10 repelling beads joined by 9 springs into a tree

Classical beads a to j move in three dimensions. Each of the springs ab, bc, bg, bh, bi, bj, cd, cf, de has the energy r²/2, and each of the 45 pairs of beads adds 1/r, r being their distance. Springs can cross. Enclose the lowest energy E₀.

Bounds are rounded outwards (lower ones down, upper ones up), the best c down, and energies in other dimensions up. Unless stated otherwise, gaps come from the printed bounds.

For any w > 0, 1/r ≥ m(w) − wr²/2 with m = (3/2)w^(1/3), and equality at w = 1/r³. Giving each pair a weight w leaves Σ m(w) plus a quadratic form in the positions, with the matrix Ω = L − L(w), where L is the springs' graph Laplacian and L(w) that of the weights. So Ω ⪰ 0 proves E₀ ≥ Σ m(w).

Equal weights. The degrees are 1, 6, 3, 2, 1, 1, 1, 1, 1, 1, and det(λ − L) = λ(λ − 1)⁴(λ⁵ − 14λ⁴ + 63λ³ − 108λ² + 63λ − 10). Its lowest nonzero root, 0.2535, must cover the eigenvalue 10w of L(w), so w = 0.02535 and E₀ ≥ 19.82.

Paths. There are 9, 19, 12, 5 pairs at graph distances D = 1, 2, 3, 4. Try w = c/D³. By Cauchy–Schwarz a pair's r² is at most D times the sum of r² along a shortest path, so it loads each spring there by c/D², shared equally among such paths. The loads, divided by c, are
bc: 1 + 7/4 + 11/9 + 5/16 = 4.2847
cd: 1 + 3/4 + 7/9 + 5/16 = 2.8403
ab bg bh bi bj: 1 + 5/4 + 2/9 + 1/16 = 2.5347
cf: 1 + 2/4 + 6/9 = 2.1667
de: 1 + 1/4 + 2/9 + 5/16 = 1.7847
Loads up to 1 keep Ω ⪰ 0, so c ≈ 0.2334. The unrounded c gives m ≈ 0.9235, 0.4618, 0.3078, 0.2309 and E₀ ≥ 21.93. Testing Ω directly allows c = 0.3576, for 25.28.

Free weights. E is convex in the Gram matrix of the beads, so its minimum in 9 dimensions is easy to find, and its unrounded distances give the best w, here rounded down.
pairs | D | r | w | m | r in 3D
ab bg bh bi bj | 1 | 1.401 | 0.363 | 1.0700 | 1.39–1.46
bc | 1 | 1.938 | 0.137 | 0.7733 | 1.97
cd | 1 | 1.493 | 0.3 | 1.0041 | 1.50
cf | 1 | 1.253 | 0.508 | 1.1969 | 1.25
de | 1 | 1.187 | 0.598 | 1.2637 | 1.19
ac cg ch ci cj | 2 | 2.729 | 0.0491 | 0.5493 | 2.55–3.43
ag ah ai aj gh gi gj hi hj ij | 2 | 2.100 | 0.107 | 0.7121 | 1.87–2.76
bd | 2 | 3.282 | 0.0282 | 0.4566 | 3.33
bf | 2 | 2.830 | 0.0441 | 0.5300 | 2.88
ce | 2 | 2.679 | 0.052 | 0.5599 | 2.69
df | 2 | 1.964 | 0.132 | 0.7637 | 1.93
ad dg dh di dj | 3 | 3.945 | 0.0162 | 0.3795 | 3.55–4.75
af fg fh fi fj | 3 | 3.509 | 0.0231 | 0.4272 | 3.05–4.27
be | 3 | 4.433 | 0.0114 | 0.3376 | 4.48
ef | 3 | 2.948 | 0.039 | 0.5087 | 2.90
ae eg eh ei ej | 4 | 5.035 | 0.00783 | 0.2979 | 4.56–5.88
Ω has the diagonal 0.113, 3.964, 1.758, 0.861, 0.26, 0.161, 0.113, 0.113, 0.113, 0.113, and exact elimination finds only the positive pivots 0.113, 0.366, 0.799, 0.487, 0.0006, 0.0006, 0.004, 0.004, 0.003. So E₀ ≥ 28.13. Weights of 14 digits (<0.01 s) give 28.17, and with the best of 150 descents in 3D,
28.17 ≤ E₀ ≤ 28.46.

Relative to the upper bound, the gap is 30% with equal weights, 23% with paths, 11% with the best c and 1.0% with free weights. The relaxed optimum spans 6 dimensions (numerically), with Σx² = 30.7, 2.91, 2.21, 2.21, 2.21, 2.21 along its principal axes. The trial has Σx² = 32.9, 6.44, 3.85. Of the gap, from unrounded values, 0.1% is the quadratic form Ω, and the tangents lose 99.9%, led by the rows of ag (60.1%), ac (13.9%) and af (12.2%). The best energies found in 1D (34.15) and in 2D (29.25) obey the same bound.